Three-index conditions on a few orbitals: singlet ScCl, (10e, 10o)

The bond length is set to 2.23 Å. H is the Coulomb Hamiltonian of 10 electrons in the 10 natural orbitals of a ¹A₂ CASSCF/def2-SVP solution, with 14 inner orbitals (8 a₁, 3 b₁, 3 b₂) kept full. This finite model is defined by its integrals in double precision, and its lower bounds say nothing about the continuum.

Orbitals (C2v labels; outer means beyond the valence shells):
1 (a₁): Cl 3sσ
2 (b₁), 3 (b₂): Cl 3pπ
4 (a₁): Cl 3pσ
5 (a₂): Sc 3dδ
6 (a₁): Sc 4sσ
7 (b₁), 8 (b₂): outer Cl dπ
9 (a₁): outer Cl dσ
10 (a₁): outer Cl dδ

The determinant Φ with occupations |2222020000⟩ lies at −1218.9749 hartree. E is H's lowest singlet eigenvalue, in millihartree (mEh) from there, and −E will be called the correlation energy. On which orbitals must T1 and T2′ be imposed to mend the DQG lower bound?

Energy bounds are rounded outwards (lower ones down, upper ones up). The gaps and percentages that follow come from the printed numbers.

⟨H⟩ is linear in the one- and two-electron density matrices (the moments), so its minimum under conditions that every state obeys is a lower bound, here certified in interval arithmetic. The minimizing moments are called the optimum. With annihilators a, occupations n = a†a and their total N, ⟨B†B⟩ ≥ 0 for any linear combination B of monomials aa (D), a†a† (Q) or a†a (G). For aaa (T1) or a†aa (T2), the three-electron terms cancel in ⟨B†B + BB†⟩ ≥ 0. T2′ is ⟨B†B + CC†⟩ ≥ 0, where C is of type a†aa and B adds single annihilators to it. The moments are spin-invariant, and obey the sum rules ⟨X(N − 10)⟩ = ⟨XS_z⟩ = 0 for X = 1 or a†a.

Full CI (4,788 ¹A₂ functions) gives a state Ψ with the leading weights |2222110000⟩ 0.971, |2121111010⟩ 0.0036, |2211110110⟩ 0.0036, |2112111100⟩ 0.0026, |2220110020⟩ 0.0022, |2121111001⟩ 0.0022 and occupations 1.998, 1.983, 1.983, 1.976, 1.000, 1.000, 0.016, 0.016, 0.015, 0.011. By symmetry Φ has no weight in it, so the correlation energy here includes a change of configuration. Ψ proves E ≤ −158.929 and is numerically exact, so a lower bound's gap to that is its own slack. DQG gives E ≥ −175.35 in 1.1 s, a gap of 16.421 mEh, or 10% of the correlation energy.

Restricted to k orbitals, T1 and T2′ are matrices with one row for each operator, or k(2k² − k + 1) spin-adapted rows. The DQG optimum, with (uncertified) occupations 1.993, 1.978, 1.978, 1.973, 1.001, 1.003, 0.021, 0.021, 0.018, 0.015, violates them by over 10⁻⁵ on 19 of the 45 pairs, 94 of the 120 triples and 201 of the 210 quadruples of orbitals. An eigenvalue is the least value of a condition's mean square over B with coefficients of norm 1. Each line below adds the conditions on one of the most violated sets to DQG, or on all sets of a size at once, as separate matrices.
orbitals | rows | lowest eigenvalue | E ≥ | DQG gap closed
{4,10} | 14 | −0.0029 | −175.16 | 1.2%
{4,5} | 14 | −0.0020 | −175.33 | 0.1%
{4,5,9} | 48 | −0.0044 | −175.31 | 0.2%
{4,5,6} | 48 | −0.0034 | −175.28 | 0.4%
{4,9,10} | 48 | −0.0031 | −175.13 | 1.3%
{4,5,6,9} | 116 | −0.0064 | −175.24 | 0.7%
{1,4,5,9} | 116 | −0.0048 | −175.25 | 0.6%
{2,3,7,8} | 116 | −0.0046 | −174.71 | 3.9%
{4,5,7,9} | 116 | −0.0045 | −175.31 | 0.2%
all pairs | 630 | – | −175.09 | 1.6%
all triples | 5760 | – | −173.99 | 8.3%

Now grow the best of those quadruples, 2, 3 [Cl 3pπ] and 7, 8 [outer Cl dπ], by adding each time the orbital that exposes the lowest eigenvalue. The DQG optimum violates T2′ on the set. Take B₁ = a†₈↓a₇↓a₃↑, B₂ = a†₈↓a₈↑a₂↓ and B₃ = a†₇↑a₈↑a₃↑ (braces are anticommutators).
rounded mean of | Ψ | DQG
{B₁†, B₁} = n₃↑n₇↓(1−n₈↓) + (1−n₃↑)(1−n₇↓)n₈↓ = n₈↓ + n₃↑n₇↓ − n₃↑n₈↓ − n₇↓n₈↓ | 0.0094 | 0.0085
{B₂†, B₂} = n₂↓n₈↑(1−n₈↓) + (1−n₂↓)(1−n₈↑)n₈↓ | 0.0040 | 0.0028
{B₃†, B₃} = n₃↑(1−n₇↑)n₈↑ + (1−n₃↑)n₇↑(1−n₈↑) | 0.0029 | 0.0020
{B₁†, B₂} = [(1−n₈↓) + n₈↓]a†₃↑a†₇↓a₈↑a₂↓ = a†₃↑a†₇↓a₈↑a₂↓ | 0.0038 | 0.0046
{B₁†, B₃} = [n₃↑ + (1−n₃↑)]a†₇↑a†₇↓a₈↓a₈↑ = a†₇↑a†₇↓a₈↓a₈↑ | 0.0023 | 0.0029
{B₂†, B₃} = −[n₈↑ + (1−n₈↑)]a†₂↓a†₇↑a₈↓a₃↑ = −a†₂↓a†₇↑a₈↓a₃↑ | 0.0002 | −0.0008
For B = B₁ − B₂ − B₃, the last column gives ⟨B†B + BB†⟩ = 0.0085 + 0.0028 + 0.0020 − 2×0.0046 − 2×0.0029 − 2×0.0008 = −0.0033, against 0.0045 in Ψ. With 116 rows on {2,3,7,8} (0.9 s), E ≥ −174.71: 3.9% of the DQG gap is closed.

Adding orbital 1, 4, 5, 6, 9 or 10 would expose an eigenvalue of −0.0015, −0.0013, −0.0022, −0.0013, −0.00097 or −0.0042, so 10 [outer Cl dδ] is next. The previous optimum violates T1 on the enlarged set. For B = a₁₀↑a₃↑a₂↑, {B†, B} = n₂↑n₃↑n₁₀↑ + (1−n₂↑)(1−n₃↑)(1−n₁₀↑) = 1 − n₂↑ − n₃↑ − n₁₀↑ + n₂↑n₃↑ + n₂↑n₁₀↑ + n₃↑n₁₀↑ has the mean 0.001 in Ψ, but −0.003 in that optimum.
The previous optimum violates T2′ on the enlarged set. Take B₁ = a†₂↓a₁₀↑a₈↑ and B₂ = a†₇↓a₁₀↑a₃↑.
rounded mean of | Ψ | optimum
{B₁†, B₁} = (1−n₂↓)n₈↑n₁₀↑ + n₂↓(1−n₈↑)(1−n₁₀↑) = n₂↓ − n₂↓n₈↑ − n₂↓n₁₀↑ + n₈↑n₁₀↑ | 0.9808 | 0.9833
{B₂†, B₂} = n₃↑(1−n₇↓)n₁₀↑ + (1−n₃↑)n₇↓(1−n₁₀↑) | 0.0031 | 0.0003
{B₁†, B₂} = −[n₁₀↑ + (1−n₁₀↑)]a†₇↓a†₈↑a₃↑a₂↓ = −a†₇↓a†₈↑a₃↑a₂↓ | −0.0283 | −0.0381
In the last column the cross term's size exceeds the Cauchy–Schwarz limit √(0.9833×0.0003) = 0.0172. For B = B₁ + 17B₂, ⟨B†B + BB†⟩ = 0.9833 + 289×0.0003 − 34×0.0381 = −0.2254, against 0.9145 in Ψ. With 230 rows on {2,3,7,8,10} (1.0 s), E ≥ −173.25: 13% of the DQG gap is closed.

Adding orbital 1, 4, 5, 6 or 9 would expose an eigenvalue of −0.0017, −0.0049, −0.0022, −0.0015 or −0.0029, so 4 [Cl 3pσ] is next. The previous optimum violates T1 on the enlarged set. Take B₁ = a₄↑a₃↑a₂↑, B₂ = a₁₀↑a₇↑a₃↑ and B₃ = a₁₀↑a₈↑a₂↑.
rounded mean of | Ψ | optimum
{B₁†, B₁} = n₂↑n₃↑n₄↑ + (1−n₂↑)(1−n₃↑)(1−n₄↑) = 1 − n₂↑ − n₃↑ − n₄↑ + n₂↑n₃↑ + n₂↑n₄↑ + n₃↑n₄↑ | 0.9752 | 0.9783
{B₂†, B₂} = n₃↑n₇↑n₁₀↑ + (1−n₃↑)(1−n₇↑)(1−n₁₀↑) | 0.0054 | 0.0048
{B₃†, B₃} = n₂↑n₈↑n₁₀↑ + (1−n₂↑)(1−n₈↑)(1−n₁₀↑) | 0.0054 | 0.0048
{B₁†, B₂} = −[n₃↑ + (1−n₃↑)]a†₂↑a†₄↑a₁₀↑a₇↑ = −a†₂↑a†₄↑a₁₀↑a₇↑ | 0.0186 | 0.0228
{B₁†, B₃} = [n₂↑ + (1−n₂↑)]a†₃↑a†₄↑a₁₀↑a₈↑ = a†₃↑a†₄↑a₁₀↑a₈↑ | −0.0186 | −0.0228
{B₂†, B₃} = [n₁₀↑ + (1−n₁₀↑)]a†₃↑a†₇↑a₈↑a₂↑ = a†₃↑a†₇↑a₈↑a₂↑ | 0.0038 | 0.0048
For B = B₁ − 14B₂ + 14B₃, the last column gives ⟨B†B + BB†⟩ = 0.9783 + 196×0.0048 + 196×0.0048 − 28×0.0228 − 28×0.0228 − 392×0.0048 = −0.2985, against 0.5608 in Ψ.
The previous optimum violates T2′ on the enlarged set. Take B₁ = a†₁₀↓a₇↓a₂↑, B₂ = a†₁₀↓a₈↓a₃↑ and B₃ = a†₁₀↓a₁₀↑a₄↓.
rounded mean of | Ψ | optimum
{B₁†, B₁} = n₂↑n₇↓(1−n₁₀↓) + (1−n₂↑)(1−n₇↓)n₁₀↓ = n₁₀↓ + n₂↑n₇↓ − n₂↑n₁₀↓ − n₇↓n₁₀↓ | 0.0068 | 0.0065
{B₂†, B₂} = n₃↑n₈↓(1−n₁₀↓) + (1−n₃↑)(1−n₈↓)n₁₀↓ | 0.0068 | 0.0065
{B₃†, B₃} = n₄↓n₁₀↑(1−n₁₀↓) + (1−n₄↓)(1−n₁₀↑)n₁₀↓ | 0.0024 | 0.0011
{B₁†, B₂} = [(1−n₁₀↓) + n₁₀↓]a†₂↑a†₇↓a₈↓a₃↑ = a†₂↑a†₇↓a₈↓a₃↑ | 0.0002 | 0.0004
{B₁†, B₃} = [(1−n₁₀↓) + n₁₀↓]a†₂↑a†₇↓a₁₀↑a₄↓ = a†₂↑a†₇↓a₁₀↑a₄↓ | 0.0021 | 0.0032
{B₂†, B₃} = [(1−n₁₀↓) + n₁₀↓]a†₃↑a†₈↓a₁₀↑a₄↓ = a†₃↑a†₈↓a₁₀↑a₄↓ | 0.0021 | 0.0032
For B = B₁ + B₂ − 2B₃, the last column gives ⟨B†B + BB†⟩ = 0.0065 + 0.0065 + 4×0.0011 + 2×0.0004 − 4×0.0032 − 4×0.0032 = −0.0074, against 0.0068 in Ψ. With 402 rows on {2,3,4,7,8,10} (1.5 s), E ≥ −169.67: 35% of the DQG gap is closed.

Adding orbital 1, 5, 6 or 9 would expose an eigenvalue of −0.0028, −0.0033, −0.0021 or −0.0052, so 9 [outer Cl dσ] is next. The previous optimum violates T1 on the enlarged set. Take B₁ = a₁₀↓a₉↑a₇↑ and B₂ = a₉↑a₄↑a₂↓.
rounded mean of | Ψ | optimum
{B₁†, B₁} = n₇↑n₉↑n₁₀↓ + (1−n₇↑)(1−n₉↑)(1−n₁₀↓) = 1 − n₇↑ − n₉↑ − n₁₀↓ + n₇↑n₉↑ + n₇↑n₁₀↓ + n₉↑n₁₀↓ | 0.9814 | 0.9820
{B₂†, B₂} = n₂↓n₄↑n₉↑ + (1−n₂↓)(1−n₄↑)(1−n₉↑) | 0.0018 | 0.0007
{B₁†, B₂} = −[n₉↑ + (1−n₉↑)]a†₇↑a†₁₀↓a₄↑a₂↓ = −a†₇↑a†₁₀↓a₄↑a₂↓ | 0.0262 | 0.0320
In the last column the cross term's size exceeds the Cauchy–Schwarz limit √(0.9820×0.0007) = 0.0262. For B = B₁ − 23B₂, ⟨B†B + BB†⟩ = 0.9820 + 529×0.0007 − 46×0.0320 = −0.1197, against 0.7284 in Ψ.
The previous optimum violates T2′ on the enlarged set. For B = a†₁₀↑a₉↑a₄↑, {B†, B} = n₄↑n₉↑(1−n₁₀↑) + (1−n₄↑)(1−n₉↑)n₁₀↑ = n₁₀↑ + n₄↑n₉↑ − n₄↑n₁₀↑ − n₉↑n₁₀↑ has the mean 0.0025 in Ψ, but −0.0010 in that optimum. With 644 rows on {2,3,4,7,8,9,10} (2.2 s), E ≥ −164.19: 68% of the DQG gap is closed.

Adding orbital 1, 5 or 6 would expose an eigenvalue of −0.0036, −0.0037 or −0.0027, so 5 [Sc 3dδ] is next. With 968 rows on {2,3,4,5,7,8,9,10} (3.7 s), E ≥ −163.92: 70% of the DQG gap is closed.

Adding orbital 1 or 6 would expose an eigenvalue of −0.0041 or −0.011, so 6 [Sc 4sσ] is next. With 1,386 rows on {2,3,4,5,6,7,8,9,10} (9.0 s), E ≥ −163.24: 74% of the DQG gap is closed.

Orbital 1 [Cl 3sσ] comes last. With 1,910 rows on {1,2,3,4,5,6,7,8,9,10} (17 s), E ≥ −159.152: 99% of the DQG gap is closed, and 0.223 mEh (0.14% of the correlation energy) is left.

So 7 of the 10 orbitals, with 34% of the rows, bring 69% of what all 10 gain.